Limits on short-range order in an alloy on the triangular lattice

The infinite triangular lattice consists of the integer points (x, y), with metric R² = x² + xy + y². A fraction θ of the sites hold solute atoms (n = 1), and the rest host atoms (n = 0). Each symmetry class of pairs has a mean P = ⟨nᵢnⱼ⟩ and a Warren–Cowley parameter α = (P − θ²)/(θ − θ²).

class | R² | example | pairs per site
1 | 1 | (0,0) to (1,0) | 3
2 | 3 | (0,0) to (1,1) | 3
5 | 9 | (0,0) to (3,0) | 3

Bound α₅ from both sides, over all arrangements with (θ, α₁, α₂) = (1/2, −0.25, 0.8), (2/5, −0.2, 0.4), (1/4, 0.1, −0.25), (1/4, 0.75, 0.5), (1/4, 0.7, 0.5), (1/4, −0.25, −0.3), (2/5, −0.2, −0.25), (1/6, −0.1, −0.2) or (1/2, −0.3, 0).

An inequality that holds in every state of a small cluster can be averaged over all the cluster's symmetry images. That makes it a linear constraint on the moments (θ, P₁, P₂, P₅) in any configuration, periodic or not. Below, a, b, c, … are the values on a cluster's sites, in order, and brackets give the classes of their pairs. Coexisting domains of periodic structures attain any weighted mean of their moments.

For (1/2, −0.25, 0.8), P = (1 + α)/4.
On the equilateral triangle a (0,0), b (1,0), c (0,1) [all pairs in class 1], the integer N = a+b+c has ⟨N⟩ = 3θ and ⟨N²⟩ = 3θ + 6P₁, so (N−1)(N−2) ≥ 0 gives L₁ = 1 − 3θ + 3P₁ ≥ 0.
P₁ = (3θ + L₁ − 1)/3 ≥ 1/6, so α₁ ≥ −1/3. Let I be solute atoms only where x − y ≡ 0 mod 3 (3-site √3×√3 cell), with moments (1/3, 0, 1/3, 1/3). Let II be host atoms only where x − y ≡ 0 mod 3 (3-site √3×√3 cell), with moments (2/3, 1/3, 2/3, 2/3). The mixture (1/2) I + (1/2) II attains it.
On (0,0), (1,0) [in class 1], L₂ = ⟨b(1−a)⟩ = θ − P₁ ≥ 0.
P₁ = θ − L₂ ≤ 1/2, so α₁ ≤ 1. Let III be the pure host, with moments (0, 0, 0, 0). Let IV be the pure solute, with moments (1, 1, 1, 1). The mixture (1/2) III + (1/2) IV attains it.

Now fix α₁ = −0.25, so that P₁ = 3/16.
On the equilateral triangle a (2,0), b (0,1), c (1,2) [all pairs in class 2], (a+b+c−1)(a+b+c−2) ≥ 0 gives L₃ = 1 − 3θ + 3P₂ ≥ 0.
P₂ = (3θ + L₃ − 1)/3 ≥ 1/6, so α₂ ≥ −1/3. Let V be solute atoms only where y ≡ 0 mod 2 (2-site cell), with moments (1/2, 1/6, 1/6, 1/6). Let VI be solute atoms only where y ≡ 0, 1 mod 4 (4-site cell), with moments (1/2, 1/3, 1/6, 1/3). The mixture (7/8) V + (1/8) VI attains it.
On (0,0), (1,1) [in class 2], L₄ = ⟨b(1−a)⟩ = θ − P₂ ≥ 0.
P₂ = θ − L₄ ≤ 1/2, so α₂ ≤ 1. The mixture (1/16) III + (3/8) I + (9/16) II attains it.

Now fix α₂ = 0.8, so that P₁ = 3/16 and P₂ = 9/20.
On (0,0), (3,0), (1,1) [ac, bc in class 2; ab in 5], (a+b−c)(a+b−c−1) ≥ 0 gives L₅ = θ − 2P₂ + P₅ ≥ 0.
P₅ = 2P₂ + L₅ − θ ≥ 2/5, so α₅ ≥ 3/5. Let VII be solute atoms only where x − y ≡ 0, 1 mod 4 (4-site cell), with moments (1/2, 1/6, 1/3, 1/6). The mixture (33/80) I + (3/10) VII + (9/40) II + (1/16) IV attains it.
On (0,0), (3,0) [in class 5], L₆ = ⟨a(1−b)⟩ = θ − P₅ ≥ 0.
P₅ = θ − L₆ ≤ 1/2, so α₅ ≤ 1. Let VIII be host atoms only at (0,0), (2,0), (0,1), (2,1), with periods (3,0), (0,3) (9-site 3×3 cell), with moments (5/9, 8/27, 2/9, 5/9). The mixture (23/48) I + (3/20) VIII + (41/120) II + (7/240) IV attains it. These bounds on α₅ span 20% of a lone pair's range, −1 to 1. They rule out α₅ = 0.

For (2/5, −0.2, 0.4), P = (4 + 6α)/25, so P₁ = 14/125 and P₂ = 32/125.
On the centred triangle a (0,0), b (3,0), c (1,1), d (0,3) [ac, bc, cd in 2; ab, ad, bd in 5], N = a+b−c+d has ⟨N⟩ = 2θ and ⟨N²⟩ = 4θ − 6P₂ + 6P₅, so N(N−1) ≥ 0 gives L₇ = θ − 3P₂ + 3P₅ ≥ 0.
P₅ = (3P₂ + L₇ − θ)/3 ≥ 46/375, so α₅ ≥ −7/45. Let IX be solute atoms only where x − y ≡ 0, 3 mod 7 (7-site cell), with moments (2/7, 0, 4/21, 2/21). Let X be solute atoms only where 3x − y ≡ 0, 1, 6, 8, 14, 16 mod 21 (21-site cell), with moments (2/7, 1/63, 2/21, 0). The mixture (12/125) III + (49/375) IX + (14/125) X + (248/375) VII attains it.
P₅ = θ − L₆ ≤ 2/5, so α₅ ≤ 1. Let XI be solute atoms only where y ≡ 0 mod 3 (3-site cell), with moments (1/3, 1/9, 0, 1/3). The mixture (19/625) III + (336/625) I + (54/625) XI + (216/625) VIII attains it. These bounds on α₅ span 69% of a lone pair's range, −2/3 to 1.

For (1/4, 0.1, −0.25), P = (1 + 3α)/16, so P₁ = 13/160 and P₂ = 1/64.
Trivially P₅ ≥ 0, so α₅ ≥ −1/3. Let XII be solute atoms only at (0,0), (1,2), (1,3), with periods (2,2), (−2,4) (12-site 2√3×2√3 cell), with moments (1/4, 1/12, 0, 0). Let XIII be solute atoms only where x − y ≡ 0, 1, 2 mod 9 (9-site cell), with moments (1/3, 5/27, 1/9, 0). The mixture (11/320) III + (13/16) XII + (7/80) X + (21/320) XIII attains it.
P₅ = θ − L₆ ≤ 1/4, so α₅ ≤ 1. The mixture (209/800) III + (57/1600) I + (549/800) XI + (27/1600) VIII attains it. These bounds on α₅ span 100% of a lone pair's range, −1/3 to 1.

For (1/4, 0.75, 0.5), P = (1 + 3α)/16, so P₁ = 13/64 and P₂ = 5/32.
On the straight row a (2,0), b (1,0), c (0,0), d (−1,0) [ab, bc, cd in 1; da in 5], one of a = b, b = c, c = d, d ≠ a must fail. Their failure rates obey 3(2θ − 2P₁) + (1 − 2θ + 2P₅) ≥ 1, or L₈ = 2θ − 3P₁ + P₅ ≥ 0.
P₅ = 3P₁ + L₈ − 2θ ≥ 7/64, so α₅ ≥ 1/4. Let XIV be solute atoms only where y ≡ 0, 1, 2 mod 6 (6-site cell), with moments (1/2, 7/18, 5/18, 1/6). The mixture (69/128) III + (27/64) XIV + (5/128) IV attains it.
On a (0,0), b (1,0), c (2,0), d (3,0), e (0,1), f (1,1), g (1,2) [ab, ae, bc, be, bf, cd, cf, ef, fg in 1; af, ce, cg, df, eg in 2; ac, bd, bg, dg in a further class 3, with R² = 4; ag, de in a further class 4, with R² = 7; ad in 5], N = a−b+c−d+e−f+g has ⟨N⟩ = θ and ⟨N²⟩ = 7θ − 10P₁ + 6P₂ − 2P₅, so N(N−1) ≥ 0 gives L₉ = 3θ − 5P₁ + 3P₂ − P₅ ≥ 0.
P₅ = 3θ − 5P₁ + 3P₂ − L₉ ≤ 13/64, so α₅ ≤ 3/4. The mixture (39/64) III + (9/32) VI + (7/64) IV attains it. These bounds on α₅ span 38% of a lone pair's range, −1/3 to 1. They rule out α₅ = 0.

For (1/4, 0.7, 0.5), P = (1 + 3α)/16, so P₁ = 31/160 and P₂ = 5/32.
P₅ = 3P₁ + L₈ − 2θ ≥ 13/160, so α₅ ≥ 1/10. Let XV be solute atoms only at (0,−2), (1,−2), (2,−2), (0,−1), (1,−1), (2,−1), (−2,0), (−1,0), (0,0), (1,0), (2,0), (−2,1), (−1,1), (0,1), (1,1), (−2,2), (−1,2), (0,2), (3,3), with periods (4,4), (−4,8) (48-site 4√3×4√3 cell), with moments (19/48, 7/24, 5/24, 1/12). Let XVI be solute atoms only where x − y ≡ 0, 1, 2, 3, 4, 5 mod 12 (12-site cell), with moments (1/2, 7/18, 1/3, 1/6). The mixture (55/112) III + (3/70) XV + (81/560) XIV + (9/28) XVI attains it.
On a (1,−1), b (−1,0), c (0,0), d (1,0), e (2,0), f (0,1), g (1,1), add these lines, whose means follow the arrows:
  2e + c + g → 4θ
  −(ac + bc + cf + de + eg + fg) → −6P₁
  ab + af + bf + cg → 4P₂
  −2be → −2P₅
  bd − ag → 0, in class 3
Over 2⁷ states the least sum is 0, so L₁₀ = 2θ − 3P₁ + 2P₂ − P₅ ≥ 0.
P₅ = 2θ − 3P₁ + 2P₂ − L₁₀ ≤ 37/160, so α₅ ≤ 9/10. The mixture (93/160) III + (27/160) XI + (9/80) VI + (11/80) IV attains it. These bounds on α₅ span 60% of a lone pair's range, −1/3 to 1. They rule out α₅ = 0.

For (1/4, −0.25, −0.3), P = (1 + 3α)/16, so P₁ = 1/64 and P₂ = 1/160.
Trivially P₅ ≥ 0, so α₅ ≥ −1/3. Let XVII be solute atoms only at (0,0), with periods (2,0), (0,2) (4-site 2×2 cell), with moments (1/4, 0, 0, 0). The mixture (3/320) III + (3/4) XVII + (7/40) XII + (21/320) X attains it.
On a (0,−1), b (1,−1), c (2,−1), d (−1,0), e (0,0), f (1,0), g (2,0), k (−1,1), l (0,1), m (1,1), o (−1,2), p (0,2), add:
  a + c + d + g + o + p − 4(b + k + m) − 6(e + f + l) → −24θ
  6(ef + el + fl) + 5(ae + cf + de + fg + lo + lp) + 4(be + bf + ek + fm + kl + lm) + 2(ab + ad + bc + cg + dk + gm + ko + mp + op) → 90P₁
  4(bl + em + fk) + 2(af + ce + dl + eo + fp + gl) + ak + bd + bg + cm + kp + mo → 30P₂
  −6(ap + co + dg) → −18P₅
  2(bk + bm + km) − (al + cl + df + eg + ep + fo) → 0, in class 3
Over 2¹² states the least sum is −6, so L₁₁ = 1 − 4θ + 15P₁ + 5P₂ − 3P₅ ≥ 0.
P₅ = (1 − 4θ + 15P₁ + 5P₂ − L₁₁)/3 ≤ 17/192, so α₅ ≤ 5/36. Let XVIII be solute atoms only at (0,0), (1,1), with periods (3,0), (0,3) (9-site 3×3 cell), with moments (2/9, 0, 1/9, 2/9). Let XIX be solute atoms only at (0,0), (2,0), with periods (3,0), (0,3) (9-site 3×3 cell), with moments (2/9, 1/27, 0, 2/9). Let XX be solute atoms only at (−1,0), (0,0), (2,0), (0,2), (2,2), (−1,3), (2,3), with periods (5,0), (0,5) (25-site 5×5 cell), with moments (7/25, 1/25, 0, 4/25). The mixture (9/160) XVIII + (117/640) XIX + (259/480) XVII + (85/384) XX attains it. These bounds on α₅ span 35% of a lone pair's range, −1/3 to 1.

For (2/5, −0.2, −0.25), P = (4 + 6α)/25, so P₁ = 14/125 and P₂ = 1/10.
On the rhombus a (1,−1), b (−1,0), c (2,0), d (0,1) [ab, ac, ad, bd, cd in 2; bc in 5], N = a+b+c+d has ⟨N⟩ = 4θ and ⟨N²⟩ = 4θ + 10P₂ + 2P₅, so (N−1)(N−2) ≥ 0 gives L₁₂ = 1 − 4θ + 5P₂ + P₅ ≥ 0.
P₅ = 4θ + L₁₂ − 1 − 5P₂ ≥ 1/10, so α₅ ≥ −1/4. The mixture (32/125) XVII + (18/125) XII + (3/5) V attains it.
On a cluster of 13 sites, optimized weights (not listed), checked on all 2¹³ states, give L₁₃ = 29 − 101θ + 125P₁ + 41P₂ − 23P₅ ≥ 0.
P₅ = (29 − 101θ + 125P₁ + 41P₂ − L₁₃)/23 ≤ 67/230, so α₅ ≤ 151/276. Let XXI be solute atoms only where 7x − y ≡ 0, 2, 5, 7, 10, 12, 15, 18, 21 mod 24 (24-site cell), with moments (3/8, 7/72, 7/72, 7/24). Let XXII be solute atoms only where 4x − y ≡ 0, 2, 4, 7 mod 10 (10-site cell), with moments (2/5, 1/10, 1/10, 1/5). Let XXIII be solute atoms only where 5x − y ≡ 0, 1, 3, 4, 6, 13 mod 15 (15-site cell), with moments (2/5, 2/15, 1/15, 14/45). Let XXIV be solute atoms only at (2,−1), (−1,0), (0,0), (2,0), (−1,1), (2,1), (0,2), (2,2), (−1,3), (0,3), (2,3), with periods (5,0), (0,5) (25-site 5×5 cell), with moments (11/25, 11/75, 8/75, 7/25). The mixture (54/125) XXI + (7/25) XXII + (9/500) XXIII + (27/100) XXIV only reaches 43/100. These bounds on α₅ span 48% of a lone pair's range, −2/3 to 1.

For (1/6, −0.1, −0.2), P = (1 + 5α)/36, so P₁ = 1/72 and P₂ = 0.
Trivially P₅ ≥ 0, so α₅ ≥ −1/5. The mixture (1/3) III + (1/2) XVII + (1/6) XII attains it.
On a (0,−1), b (1,−1), c (2,−1), d (−1,0), e (0,0), f (1,0), g (2,0), k (−1,1), l (0,1), m (1,1), o (2,1), p (0,2), r (1,2), add:
  d + r − 2(c + e + f + l + m) → −8θ
  3(bf + fg) + 2(ab + ad + ae + bc + be + cf + cg + de + dk + ef + ek + el + fl + fm + gm + go + kl + lm + lp + mo + mp + mr + or + pr) → 54P₁
  2(bg + bl + ce + cm + em + fk + fp + gl + kp) → 18P₂
  −2(ap + ko) − 3(br + dg) → −10P₅
  2cl − (df + fr) → 0, in class 3
  2(ck + cp) − 2(bp + gk) → 0, in class 4
Over 2¹³ states the least sum is −2, so L₁₄ = 1 − 4θ + 27P₁ + 9P₂ − 5P₅ ≥ 0.
P₅ = (1 − 4θ + 27P₁ + 9P₂ − L₁₄)/5 ≤ 17/120, so α₅ ≤ 41/50. Let XXV be solute atoms only at (0,0), with periods (3,0), (0,3) (9-site 3×3 cell), with moments (1/9, 0, 0, 1/9). The mixture (21/40) XXV + (3/8) XIX + (1/10) XVII attains it. These bounds on α₅ span 85% of a lone pair's range, −1/5 to 1.

For (1/2, −0.3, 0), P = (1 + α)/4, so P₁ = 7/40 and P₂ = 1/4.
On (0,0), (3,0), (0,3) [all pairs in class 5], (a+b+c−1)(a+b+c−2) ≥ 0 gives L₁₅ = 1 − 3θ + 3P₅ ≥ 0.
P₅ = (3θ + L₁₅ − 1)/3 ≥ 1/6, so α₅ ≥ −1/3. The mixture (39/80) V + (19/40) VII + (3/80) XIV attains it.
On a (0,−1), b (1,−1), c (2,−1), d (3,−1), e (−1,0), f (0,0), g (1,0), k (2,0), l (3,0), m (−1,1), o (0,1), p (1,1), r (2,1), s (−1,2), t (0,2), u (1,2), v (−1,3), w (0,3), add:
  −(a + d + e + l + v + w) − 4(b + c + m + r + s + u) − 6(f + k + t) − 10(g + o + p) → −78θ
  3(bg + cg + fg + fo + gk + kp + mo + os + ot + pr + pt + pu) + 2(bc + bf + ck + fm + go + gp + kr + ms + op + ru + st + tu) + ab + af + cd + dk + ef + em + kl + lr + sv + tv + tw + uw → 72P₁
  ag + bk + bo + cf + cp + dg + eo + fs + gm + gr + ku + lp + mt + ou + ov + ps + pw + rt → 18P₂
  −(at + dt + ek + fl + fw + kv) − 2(bu + cs + mr) → −12P₅
Over 2¹⁸ states the least sum is −26, so L₁₆ = 13 − 39θ + 36P₁ + 9P₂ − 6P₅ ≥ 0.
P₅ = (13 − 39θ + 36P₁ + 9P₂ − L₁₆)/6 ≤ 41/120, so α₅ ≤ 11/30. Let XXVI be solute atoms only at (0,0), (2,0), (0,1), (1,2), with periods (3,0), (0,3) (9-site 3×3 cell), with moments (4/9, 1/9, 1/3, 4/9). Let XXVII be solute atoms only where 4x − y ≡ 0, 1, 3, 6, 8, 10, 13 mod 15 (15-site cell), with moments (7/15, 7/45, 8/45, 1/3). Let XXVIII be host atoms only at (0,0), (2,0), (0,1), (1,2), with periods (3,0), (0,3) (9-site 3×3 cell), with moments (5/9, 2/9, 4/9, 5/9). The mixture (3/80) XXVI + (3/8) XXVII + (13/40) V + (21/80) XXVIII attains it. These bounds on α₅ span 35% of a lone pair's range, −1 to 1.

The searches whose results were kept took 3 s.